# A lower bound from local energies: the π electrons of trans-dichloroethylene

trans-dichloroethylene (C₂H₂Cl₂, SMILES Cl/C=C/Cl, with its heavy atoms numbered from the left). Bond lengths in Å: C2–C3 1.32. We keep 6 electrons in 4 atom-centred combinations of RHF/6-31G orbitals, and freeze the other 42. They are 1 = p(Cl1), 2 = p(C2), 3 = p(C3), 4 = p(Cl4). Only the Coulomb integrals (pp|qq) are kept, and the mean field of the others is included in h. Off-diagonal elements of h that are smaller than 30 millihartree are dropped.

H = Σ h_pq E_pq + ½ Σ (pq|rs) (E_pq E_rs − δ_qr E_ps), where E_pq = a†_p↑ a_q↑ + a†_p↓ a_q↓. It is defined by these rounded integrals, in units of 5 millihartree, with h_pq = h_qp and (pq|rs) = (qp|rs) = (rs|pq). Any others are zero.
h11 = −342, h22 = −345, h33 = −345, h44 = −342, h12 = −18, h23 = −30, h34 = −18
(11|11) = 107, (11|22) = 55, (11|33) = 37, (11|44) = 24, (22|22) = 126, (22|33) = 67, (22|44) = 37, (33|33) = 126, (33|44) = 55, (44|44) = 107

Proved bounds are rounded outwards, and the gaps between them come from the printed numbers. Means, estimates and other approximate numbers below are rounded one at a time, so a list of them can miss its exact total in the last digit, and one that shows as zero may just be small. The bounds and gains that are used to compare choices come from unrounded coefficients, so a proof with rounded ones can differ from them. Choices that are combined are tuned again together, so their gains do not simply add.

The aim is to bound the lowest energy E with three up and three down electrons from below, using only a guess at the sizes of the ground state's amplitudes.

## A trial state

For an upper bound use a Gutzwiller state ψ. Start from the determinant with these molecular orbitals, given as unnormalized combinations of orbitals 1 to 4:
two electrons in each of (10, 1, −1, 0), (0, −1, 1, 10) and (0, 1, 1, 0)
Expand it in occupations of the original orbitals, and multiply each term by g_p for every doubly occupied p, with g = (0.8, 0.6, 0.6, 0.8).
Let z1 be the number of electrons in orbital 1 minus one, m1 its up electrons minus its down electrons, and so on. Summing exactly over the determinants of ψ gives, after rounding,
⟨z⟩ ≈ (0.97, 0.03, 0.03, 0.97)
⟨z²⟩ ≈ (0.97, 0.28, 0.28, 0.97)
The off-diagonal elements of h contribute −63.699 to its energy and the rest of H −1293.224, both rounded up, so E ≤ −1356.92.

## One square for each pair of determinants

Choose any positive number u_I for each determinant I. If H connects I and J by the element t, take the vector v = u_J |I⟩ ± u_I |J⟩, with the sign of t. The nonnegative operator |t| v v†/(u_I u_J) has that same element, and has |t| u_J/u_I and |t| u_I/u_J on its diagonal. Subtracting one of these for every such pair leaves a diagonal operator, with the values
e_I = H_II − Σ_J |H_IJ| u_J/u_I, summed over J ≠ I.
So E is at least the lowest of these local energies, which is Barta's inequality. The off-diagonal elements of H are the h_pq, for an electron that moves between p and q. Measure the local energies from −1313, the lowest H_II, and write a determinant by what each orbital holds.

Taking every u = 1 gives Gershgorin's bound.

The lowest local energies are those of these determinants, and of any with the same sum:
|2↑↓2⟩: 0 − 2·30 − 2·18 = −96
|2022⟩: 59 − 2·30 − 2·18 = −37
|2↑2↓⟩: 72 − 2·18 − 30 = 6
So E ≥ −1313 − 96 = −1409. The mean local energy, weighted by u², is about 32.50.
That mean is the energy of u itself when the signs are ignored, so no choice of u can give a bound above it.

## Improving the guess

Raising u for a determinant raises its own local energy and lowers its neighbours'. So u should grow where the local energy is lowest. Take u to be a product of factors g^f, like a Jastrow factor, where each f is a simple function of the occupations. These are the families to try:
- each orbital's charge: z1, z2, z3, z4
- Gutzwiller factors: z1², z2², z3², z4²
- spins across the strong hops: m1 m2, m2 m3, m3 m4
- charges across the strong hops: z1 z2, z2 z3, z3 z4
- both ends of a strong hop charged: z1² z2², z2² z3², z3² z4²
- other pairs of charges: z1 z3, z1 z4, z2 z4
A family is promising if it accounts for much of the variation in the local energy. So each round shows the share of its variance, weighted by u², that a least-squares fit gains from the family. But the bound depends only on the lowest local energies, so a family helps only if it tells those determinants from their neighbours. The last column is the lowest local energy with that family added, when all the g are tuned to make it highest (computed, not proved). We take the best by that column, for up to four rounds. After each choice we tune the g with a preference for values near 1, round them, and then adjust them in steps of 0.01 to raise the bound. That preference, as well as the rounding, can leave the bound below the value in the table.

## Round 1

| family | share of the variance | lowest local energy |
| --- | --- | --- |
| each orbital's charge | 87% | −66.2 |
| Gutzwiller factors | 51% | −46.4 |
| spins across the strong hops | 34% | −57.4 |
| charges across the strong hops | 64% | −71.0 |
| both ends of a strong hop charged | 34% | −69.3 |
| other pairs of charges | 86% | −66.6 |

Take Gutzwiller factors. Tuning, rounding and adjusting the g gives
u = 3.69^(z1²) · 0.8^(z2²) · 0.8^(z3²) · 3.69^(z4²)

The lowest local energies are those of these determinants, and of any with the same sum, where the ratios are shown rounded:
|2↑↓2⟩: 0 − 60·0.6400 − 36·0.2168 ≈ −46.20
|2022⟩: 59 − 60·1.5625 − 36·0.3388 ≈ −46.95
|22↑↓⟩: 90 − 36·2.952 − 30·1.000 ≈ −46.27
So E ≥ −1313 − 46.95 = −1359.95. The mean local energy, weighted by u², is about 10.42.

## Round 2

| family | share of the variance | lowest local energy |
| --- | --- | --- |
| each orbital's charge | 63% | −46.3 |
| spins across the strong hops | 0% | −46.3 |
| charges across the strong hops | 63% | −45.7 |
| both ends of a strong hop charged | 0% | −46.3 |
| other pairs of charges | 63% | −44.7 |

Take other pairs of charges. Tuning, rounding and adjusting the g gives
u = 1.82^(z1²) · 0.79^(z2²) · 0.79^(z3²) · 1.82^(z4²) · 1.46^(z1 z3) · 3.2^(z1 z4) · 1.46^(z2 z4)

The lowest local energies are those of these determinants, and of any with the same sum, where the ratios are shown rounded:
|2022⟩: 59 − 60·1.6023 − 36·0.2173 ≈ −44.96
|2↑2↓⟩: 72 − 18·5.0494 − 30·0.6849 − 18·0.2973 ≈ −44.79
|22↑↓⟩: 90 − 18·4.60 − 30·1.46 − 18·0.45 ≈ −44.70
So E ≥ −1313 − 44.97 = −1357.97. The mean local energy, weighted by u², is about −43.98.

## Round 3

| family | share of the variance | lowest local energy |
| --- | --- | --- |
| each orbital's charge | 41% | −44.4 |
| spins across the strong hops | 41% | −44.4 |
| charges across the strong hops | 41% | −44.4 |
| both ends of a strong hop charged | 41% | −44.4 |

None of these beats the previous table's best by more than 2 millihartree, so stop.

## Where the slack is

The bound is about 1.05 below the upper bound. In ψ the squares account for 0.68 of that, and local energies above the lowest for 0.36. Rounding accounts for the remaining 0.01. A perfect u would make all the local energies equal, and give about −1357.44 (computed, not proved), which is the lowest energy if every off-diagonal element of H is made negative. That is E itself, to these digits, so the fermions' signs cost nothing here.

## Result

So −1357.97 ≤ E ≤ −1356.92 is proved for this Hamiltonian. The window is 1.05 wide (about 5.3 millihartree). Diagonalizing in floating point gives E ≈ −1357.44, which isn't part of the proof.

# The same method for the π electrons of trans-dichloroethylene with its C2–C3 bond stretched to 1.55 Å

trans-dichloroethylene (C₂H₂Cl₂, SMILES Cl/C=C/Cl, with its heavy atoms numbered from the left), with its C2–C3 bond stretched from 1.32 to 1.55 Å. We keep 6 electrons in 4 atom-centred combinations of RHF/6-31G orbitals, and freeze the other 42. They are 1 = p(Cl1), 2 = p(C2), 3 = p(C3), 4 = p(Cl4). Only the Coulomb integrals (pp|qq) are kept, and the mean field of the others is included in h. Off-diagonal elements of h that are smaller than 30 millihartree are dropped.

H = Σ h_pq E_pq + ½ Σ (pq|rs) (E_pq E_rs − δ_qr E_ps), where E_pq = a†_p↑ a_q↑ + a†_p↓ a_q↓. It is defined by these rounded integrals, in units of 5 millihartree, with h_pq = h_qp and (pq|rs) = (qp|rs) = (rs|pq). Any others are zero.
h11 = −338, h22 = −334, h33 = −334, h44 = −338, h12 = −18, h23 = −21, h34 = −18
(11|11) = 108, (11|22) = 54, (11|33) = 35, (11|44) = 23, (22|22) = 121, (22|33) = 60, (22|44) = 35, (33|33) = 121, (33|44) = 54, (44|44) = 108

The aim is to bound the lowest energy E with three up and three down electrons from below, using only a guess at the sizes of the ground state's amplitudes.

## A trial state

For an upper bound use a Gutzwiller state ψ. Start from the determinant with these molecular orbitals, given as unnormalized combinations of orbitals 1 to 4:
two electrons in each of (20, 3, −3, 0), (0, −3, 3, 20) and (0, 1, 1, 0)
Expand it in occupations of the original orbitals, and multiply each term by g_p for every doubly occupied p, with g = (0.85, 0.55, 0.55, 0.85).
Summing exactly over the determinants of ψ gives, after rounding,
⟨z⟩ ≈ (0.95, 0.05, 0.05, 0.95)
⟨z²⟩ ≈ (0.95, 0.26, 0.26, 0.95)
The off-diagonal elements of h contribute −49.46 to its energy and the rest of H −1275.20, both rounded up, so E ≤ −1324.66.

## One square for each pair of determinants

The off-diagonal elements of H are the h_pq, for an electron that moves between p and q. Measure the local energies from −1296, the lowest H_II, and write a determinant by what each orbital holds.

Taking every u = 1 gives Gershgorin's bound.

The lowest local energies are those of these determinants, and of any with the same sum:
|2↑↓2⟩: 0 − 2·21 − 2·18 = −78
|2022⟩: 61 − 2·21 − 2·18 = −17
|2↑2↓⟩: 66 − 2·18 − 21 = 9
So E ≥ −1296 − 78 = −1374. The mean local energy, weighted by u², is about 35.25.

## Improving the guess

Take u to be a product of factors g^f, like a Jastrow factor, where each f is a simple function of the occupations. These are the families to try:
- each orbital's charge: z1, z2, z3, z4
- Gutzwiller factors: z1², z2², z3², z4²
- spins across the strong hops: m1 m2, m2 m3, m3 m4
- charges across the strong hops: z1 z2, z2 z3, z3 z4
- both ends of a strong hop charged: z1² z2², z2² z3², z3² z4²
- other pairs of charges: z1 z3, z1 z4, z2 z4
The last column is the lowest local energy with that family added, when all the g are tuned to make it highest (computed, not proved).

## Round 1

| family | share of the variance | lowest local energy |
| --- | --- | --- |
| each orbital's charge | 83% | −49.2 |
| Gutzwiller factors | 53% | −32.0 |
| spins across the strong hops | 34% | −39.2 |
| charges across the strong hops | 59% | −56.9 |
| both ends of a strong hop charged | 37% | −55.0 |
| other pairs of charges | 86% | −49.7 |

Take Gutzwiller factors. Tuning, rounding and adjusting the g gives
u = 2.98^(z1²) · 0.74^(z2²) · 0.74^(z3²) · 2.98^(z4²)

The lowest local energies are those of these determinants, and of any with the same sum, where the ratios are shown rounded:
|2↑↓2⟩: 0 − 42·0.548 − 36·0.248 ≈ −31.94
|2022⟩: 61 − 42·1.82615 − 36·0.45347 ≈ −32.02
|2↑2↓⟩: 66 − 18·4.0270 − 21·1.0000 − 18·0.2483 ≈ −31.96
So E ≥ −1296 − 32.03 = −1328.03. The mean local energy, weighted by u², is about 9.02.

## Round 2

| family | share of the variance | lowest local energy |
| --- | --- | --- |
| each orbital's charge | 60% | −32.0 |
| spins across the strong hops | 0% | −31.2 |
| charges across the strong hops | 60% | −30.8 |
| both ends of a strong hop charged | 0% | −31.2 |
| other pairs of charges | 60% | −29.8 |

Take other pairs of charges. Tuning, rounding and adjusting the g gives
u = 1.84^(z1²) · 0.72^(z2²) · 0.72^(z3²) · 1.84^(z4²) · 1.72^(z1 z3) · 2.96^(z1 z4) · 1.72^(z2 z4)

The lowest local energies are those of these determinants, and of any with the same sum, where the ratios are shown rounded:
|2↑↓2⟩: 0 − 42·0.5184 − 36·0.2274 ≈ −29.96
|2↑2↓⟩: 66 − 18·4.398 − 21·0.581 − 18·0.228 ≈ −29.47
|22↑↓⟩: 85 − 18·3.921 − 21·1.720 − 18·0.448 ≈ −29.76
So E ≥ −1296 − 29.96 = −1325.96. The mean local energy, weighted by u², is about −29.30.

## Round 3

| family | share of the variance | lowest local energy |
| --- | --- | --- |
| each orbital's charge | 18% | −29.6 |
| spins across the strong hops | 18% | −29.6 |
| charges across the strong hops | 18% | −29.6 |
| both ends of a strong hop charged | 18% | −29.6 |

None of these beats the previous table's best by more than 2 millihartree, so stop.

## Where the slack is

The bound is about 1.30 below the upper bound. In ψ the squares account for 0.96 of that, and local energies above the lowest for 0.34. A perfect u would make all the local energies equal, and give about −1325.62 (computed, not proved), which is the lowest energy if every off-diagonal element of H is made negative. That is E itself, to these digits, so the fermions' signs cost nothing here.

## Result

So −1325.96 ≤ E ≤ −1324.66 is proved for this Hamiltonian. The window is 1.30 wide (about 6.5 millihartree). Diagonalizing in floating point gives E ≈ −1325.62, which isn't part of the proof.

# The same method for the π electrons of trans-dichloroethylene with its C2–C3 bond stretched to 2.20 Å

trans-dichloroethylene (C₂H₂Cl₂, SMILES Cl/C=C/Cl, with its heavy atoms numbered from the left), with its C2–C3 bond stretched from 1.32 to 2.20 Å. We keep 6 electrons in 4 atom-centred combinations of RHF/6-31G orbitals, and freeze the other 42. They are 1 = p(Cl1), 2 = p(C2), 3 = p(C3), 4 = p(Cl4). Only the Coulomb integrals (pp|qq) are kept, and the mean field of the others is included in h. Off-diagonal elements of h that are smaller than 30 millihartree are dropped.

H = Σ h_pq E_pq + ½ Σ (pq|rs) (E_pq E_rs − δ_qr E_ps), where E_pq = a†_p↑ a_q↑ + a†_p↓ a_q↓. It is defined by these rounded integrals, in units of 5 millihartree, with h_pq = h_qp and (pq|rs) = (qp|rs) = (rs|pq). Any others are zero.
h11 = −328, h22 = −307, h33 = −307, h44 = −328, h12 = −18, h23 = −8, h34 = −18
(11|11) = 108, (11|22) = 53, (11|33) = 30, (11|44) = 21, (22|22) = 116, (22|33) = 46, (22|44) = 30, (33|33) = 116, (33|44) = 53, (44|44) = 108

The aim is to bound the lowest energy E with three up and three down electrons from below, using only a guess at the sizes of the ground state's amplitudes.

## A trial state

For an upper bound use a Gutzwiller state ψ. Start from the determinant with these molecular orbitals, given as unnormalized combinations of orbitals 1 to 4:
two electrons in each of (20, 5, −5, 2), (2, −5, 5, 20) and (0, 1, 1, 0)
Expand it in occupations of the original orbitals, and multiply each term by g_p for every doubly occupied p, with g = (1, 0.25, 0.25, 1).
Summing exactly over the determinants of ψ gives, after rounding,
⟨z⟩ ≈ (0.97, 0.03, 0.03, 0.97)
⟨z²⟩ ≈ (0.97, 0.09, 0.09, 0.97)
The off-diagonal elements of h contribute −18.855 to its energy and the rest of H −1239.007, both rounded up, so E ≤ −1257.86.

## One square for each pair of determinants

The off-diagonal elements of H are the h_pq, for an electron that moves between p and q. Measure the local energies from −1248, the lowest H_II, and write a determinant by what each orbital holds.

Taking every u = 1 gives Gershgorin's bound.

The lowest local energies are those of these determinants, and of any with the same sum:
|2↑↓2⟩: 0 − 2·18 − 2·8 = −52
|2↑2↓⟩: 63 − 2·18 − 8 = 19
|2022⟩: 70 − 2·18 − 2·8 = 18
So E ≥ −1248 − 52 = −1300. The mean local energy, weighted by u², is about 46.13.

## Improving the guess

Take u to be a product of factors g^f, like a Jastrow factor, where each f is a simple function of the occupations. These are the families to try:
- each orbital's charge: z1, z2, z3, z4
- Gutzwiller factors: z1², z2², z3², z4²
- spins across the strong hops: m1 m2, m2 m3, m3 m4
- charges across the strong hops: z1 z2, z2 z3, z3 z4
- both ends of a strong hop charged: z1² z2², z2² z3², z3² z4²
- other pairs of charges: z1 z3, z1 z4, z2 z4
The last column is the lowest local energy with that family added, when all the g are tuned to make it highest (computed, not proved).

## Round 1

| family | share of the variance | lowest local energy |
| --- | --- | --- |
| each orbital's charge | 74% | −24.6 |
| Gutzwiller factors | 57% | −14.9 |
| spins across the strong hops | 36% | −16.2 |
| charges across the strong hops | 49% | −41.1 |
| both ends of a strong hop charged | 44% | −39.5 |
| other pairs of charges | 84% | −25.3 |

Take Gutzwiller factors. Tuning, rounding and adjusting the g gives
u = 2^(z1²) · 0.56^(z2²) · 0.55^(z3²) · 1.98^(z4²)

The lowest local energies are those of these determinants, and of any with the same sum, where the ratios are shown rounded:
|2↑↓2⟩: 0 − 18·0.280 − 18·0.278 − 16·0.308 ≈ −14.97
|2↑2↓⟩: 63 − 18·3.6000 − 8·1.0182 − 18·0.2800 ≈ −14.99
|2202⟩: 70 − 16·3.2468 − 36·0.9183 ≈ −15.01
So E ≥ −1248 − 15.01 = −1263.01. The mean local energy, weighted by u², is about 3.41.

## Round 2

| family | share of the variance | lowest local energy |
| --- | --- | --- |
| each orbital's charge | 51% | −14.9 |
| spins across the strong hops | 6% | −13.3 |
| charges across the strong hops | 56% | −13.2 |
| both ends of a strong hop charged | 6% | −13.3 |
| other pairs of charges | 56% | −13.5 |

Take charges across the strong hops. Tuning, rounding and adjusting the g gives
u = 1.81^(z1²) · 0.48^(z2²) · 0.48^(z3²) · 1.81^(z4²) · 0.48^(z1 z2) · 0.93^(z2 z3) · 0.48^(z3 z4)

The lowest local energies are those of these determinants, and of any with the same sum, where the ratios are shown rounded:
|2↑↓2⟩: 0 − 36·0.2652 − 16·0.2477 ≈ −13.51
|2↑2↓⟩: 63 − 18·3.7708 − 18·0.2466 − 8·0.4800 ≈ −13.15
|2022⟩: 70 − 16·4.036 − 36·0.514 ≈ −13.08
So E ≥ −1248 − 13.52 = −1261.52. The mean local energy, weighted by u², is about −5.43.

## Round 3

| family | share of the variance | lowest local energy |
| --- | --- | --- |
| each orbital's charge | 2% | −12.9 |
| spins across the strong hops | 2% | −12.9 |
| both ends of a strong hop charged | 2% | −12.9 |
| other pairs of charges | 2% | −12.9 |

None of these beats the previous table's best by more than 2 millihartree, so stop.

## Where the slack is

The bound is about 3.66 below the upper bound. In ψ the squares account for 2.95 of that, and local energies above the lowest for 0.71. A perfect u would make all the local energies equal, and give about −1260.85 (computed, not proved), which is the lowest energy if every off-diagonal element of H is made negative. That is E itself, to these digits, so the fermions' signs cost nothing here.

## Result

So −1261.52 ≤ E ≤ −1257.86 is proved for this Hamiltonian. The window is 3.66 wide (about 18 millihartree). Diagonalizing in floating point gives E ≈ −1260.85, which isn't part of the proof.

# The same method for the π electrons of cyclopropenone with its C4–H6 bond stretched to 2.40 Å

Cyclopropenone (C₃H₂O, SMILES O=C1C=C1, with its heavy atoms numbered from the left), with its C4–H6 bond stretched from 1.07 to 2.40 Å. Bond lengths in Å: O–C2 1.19; C2–C3, C2–C4 1.43; C3–C4 1.35. We keep 4 electrons in 4 atom-centred combinations of RHF/6-31G orbitals, and freeze the other 24. They are 1 = p(O), 2 = p(C2), 3 = p(C3), 4 = p(C4). Only the Coulomb integrals (pp|qq) are kept, and the mean field of the others is included in h. Off-diagonal elements of h that are smaller than 30 millihartree are dropped.

H = Σ h_pq E_pq + ½ Σ (pq|rs) (E_pq E_rs − δ_qr E_ps), where E_pq = a†_p↑ a_q↑ + a†_p↓ a_q↓. It is defined by these rounded integrals, in units of 10 millihartree, with h_pq = h_qp and (pq|rs) = (qp|rs) = (rs|pq). Any others are zero.
h11 = −159, h22 = −147, h33 = −122, h44 = −117, h12 = −18, h23 = −12, h24 = −12, h34 = −13
(11|11) = 82, (11|22) = 38, (11|33) = 20, (11|44) = 20, (22|22) = 67, (22|33) = 32, (22|44) = 32, (33|33) = 63, (33|44) = 32, (44|44) = 64

The aim is to bound the lowest energy E with two up and two down electrons from below, using only a guess at the sizes of the ground state's amplitudes.

## A trial state

For an upper bound use a Gutzwiller state ψ. Start from the determinant with these molecular orbitals, given as unnormalized combinations of orbitals 1 to 4:
two electrons in each of (0, 5, 10, 9) and (20, 7, −2, −2)
Expand it in occupations of the original orbitals, and multiply each term by g_p for every doubly occupied p, with g = (0.5, 0.9, 0.6, 0.65).
Summing exactly over the determinants of ψ gives, after rounding,
⟨z⟩ ≈ (0.44, −0.23, −0.07, −0.15)
⟨z²⟩ ≈ (0.50, 0.44, 0.32, 0.34)
The off-diagonal elements of h contribute −66.408 to its energy and the rest of H −355.272, both rounded up, so E ≤ −421.68.

## One square for each pair of determinants

The off-diagonal elements of H are the h_pq, for an electron that moves between p and q. Measure the local energies from −371, the lowest H_II, and write a determinant by what each orbital holds.

Taking every u = 1 gives Gershgorin's bound.

The lowest local energies are those of these determinants, and of any with the same sum:
|↑↓↑↓⟩: 0 − 2·18 − 2·13 − 2·12 = −86
|20↑↓⟩: 8 − 2·18 − 2·13 − 2·12 = −78
|↑↓20⟩: 26 − 2·18 − 2·13 − 2·12 = −60
So E ≥ −371 − 86 = −457. The mean local energy, weighted by u², is about −33.33.

## Improving the guess

Take u to be a product of factors g^f, like a Jastrow factor, where each f is a simple function of the occupations. These are the families to try:
- each orbital's charge: z1, z2, z3, z4
- Gutzwiller factors: z1², z2², z3², z4²
- spins across the strong hops: m1 m2, m2 m3, m2 m4, m3 m4
- charges across the strong hops: z1 z2, z2 z3, z2 z4, z3 z4
- both ends of a strong hop charged: z1² z2², z2² z3², z2² z4², z3² z4²
- other pairs of charges: z1 z3, z1 z4
The last column is the lowest local energy with that family added, when all the g are tuned to make it highest (computed, not proved).

## Round 1

| family | share of the variance | lowest local energy |
| --- | --- | --- |
| each orbital's charge | 39% | −86.0 |
| Gutzwiller factors | 37% | −71.1 |
| spins across the strong hops | 21% | −67.1 |
| charges across the strong hops | 19% | −69.9 |
| both ends of a strong hop charged | 20% | −76.1 |
| other pairs of charges | 39% | −86.0 |

Take spins across the strong hops. Tuning, rounding and adjusting the g gives
u = 0.93^(m1 m2) · 0.95^(m2 m3) · 0.95^(m2 m4) · 0.7^(m3 m4)

The lowest local energies are those of these determinants, and of any with the same sum, where the ratios are shown rounded:
|↑↓↑↓⟩: 0 − 36·0.930 − 26·0.700 − 24·0.651 ≈ −67.30
|↑↓20⟩: 26 − 60·0.9300 − 26·1.4286 ≈ −66.94
|2020⟩: 34 − 36·1.0753 − 26·1.4286 − 24·1.0526 ≈ −67.12
So E ≥ −371 − 67.31 = −438.31. The mean local energy, weighted by u², is about −38.59.

## Round 2

| family | share of the variance | lowest local energy |
| --- | --- | --- |
| each orbital's charge | 45% | −61.6 |
| Gutzwiller factors | 15% | −66.2 |
| charges across the strong hops | 11% | −63.4 |
| both ends of a strong hop charged | 8% | −63.0 |
| other pairs of charges | 36% | −63.9 |

Take each orbital's charge. Tuning, rounding and adjusting the g gives
u = 0.83^(m1 m2) · 0.84^(m2 m3) · 0.84^(m2 m4) · 0.67^(m3 m4) · 1.24^(z1) · 0.94^(z2) · 0.97^(z3) · 0.88^(z4)

The lowest local energies are those of these determinants, and of any with the same sum, where the ratios are shown rounded:
|↑↓↓↑⟩: 0 − 18·1.0949 − 18·0.6292 − 13·0.7385 − 13·0.6078 − 12·0.5940 − 12·0.5206 ≈ −61.91
|↑↓↑↓⟩: 0 − 18·1.0949 − 18·0.6292 − 13·0.7385 − 13·0.6078 − 12·0.5738 − 12·0.5389 ≈ −61.89
|20↑↓⟩: 8 − 36·0.913 − 12·0.852 − 13·0.739 − 12·0.773 − 13·0.608 ≈ −61.88
So E ≥ −371 − 61.92 = −432.92. The mean local energy, weighted by u², is about −46.39.

## Round 3

| family | share of the variance | lowest local energy |
| --- | --- | --- |
| Gutzwiller factors | 24% | −58.9 |
| charges across the strong hops | 20% | −61.4 |
| both ends of a strong hop charged | 11% | −61.0 |
| other pairs of charges | 61% | −54.6 |

Take other pairs of charges. Tuning, rounding and adjusting the g gives
u = 0.66^(m1 m2) · 0.68^(m2 m3) · 0.68^(m2 m4) · 0.64^(m3 m4) · 1.71^(z1) · 0.99^(z2) · 0.8^(z3) · 0.73^(z4) · 2.11^(z1 z3) · 2.09^(z1 z4)

The lowest local energies are those of these determinants, and of any with the same sum, where the ratios are shown rounded:
|↑↓↓↑⟩: 0 − 18·1.1400 − 13·0.7014 − 13·0.5840 − 18·0.3821 − 12·0.5728 − 12·0.3115 ≈ −54.72
|2020⟩: 34 − 26·1.4123 − 36·0.8689 − 24·0.8625 ≈ −54.70
|2002⟩: 45 − 26·1.7287 − 36·0.8856 − 24·0.9542 ≈ −54.73
So E ≥ −371 − 54.73 = −425.73. The mean local energy, weighted by u², is about −53.59.

## Round 4

| family | share of the variance | lowest local energy |
| --- | --- | --- |
| Gutzwiller factors | 3% | −54.3 |
| charges across the strong hops | 3% | −54.3 |
| both ends of a strong hop charged | 3% | −54.1 |

Take both ends of a strong hop charged. Tuning, rounding and adjusting the g gives
u = 0.66^(m1 m2) · 0.67^(m2 m3) · 0.67^(m2 m4) · 0.63^(m3 m4) · 1.62^(z1) · 0.83^(z3) · 0.74^(z4) · 2.12^(z1 z3) · 2.12^(z1 z4) · 1.04^(z1² z2²) · 1.01^(z2² z4²)

The lowest local energies are those of these determinants, and of any with the same sum, where the ratios are shown rounded:
|↑↓↓↑⟩: 0 − 18·1.11197 − 13·0.70662 − 18·0.42370 − 13·0.56169 − 12·0.56751 − 12·0.31077 ≈ −54.67
|↑↓02⟩: 37 − 26·1.7804 − 18·1.1231 − 12·0.8919 − 18·0.4279 − 12·0.5533 ≈ −54.55
|2002⟩: 45 − 26·1.763 − 36·0.890 − 24·0.906 ≈ −54.62
So E ≥ −371 − 54.67 = −425.67. The mean local energy, weighted by u², is about −53.56.

## Where the slack is

The bound is about 3.99 below the upper bound. In ψ the squares account for 3.18 of that, and local energies above the lowest for 0.81. A perfect u would make all the local energies equal, and give about −424.66 (computed, not proved), which is the lowest energy if every off-diagonal element of H is made negative. The rest of the way to E is the price of ignoring the signs, which can't all be favourable around every loop of moves.

## Result

So −425.67 ≤ E ≤ −421.68 is proved for this Hamiltonian. The window is 3.99 wide (about 40 millihartree). Diagonalizing in floating point gives E ≈ −421.85, which isn't part of the proof.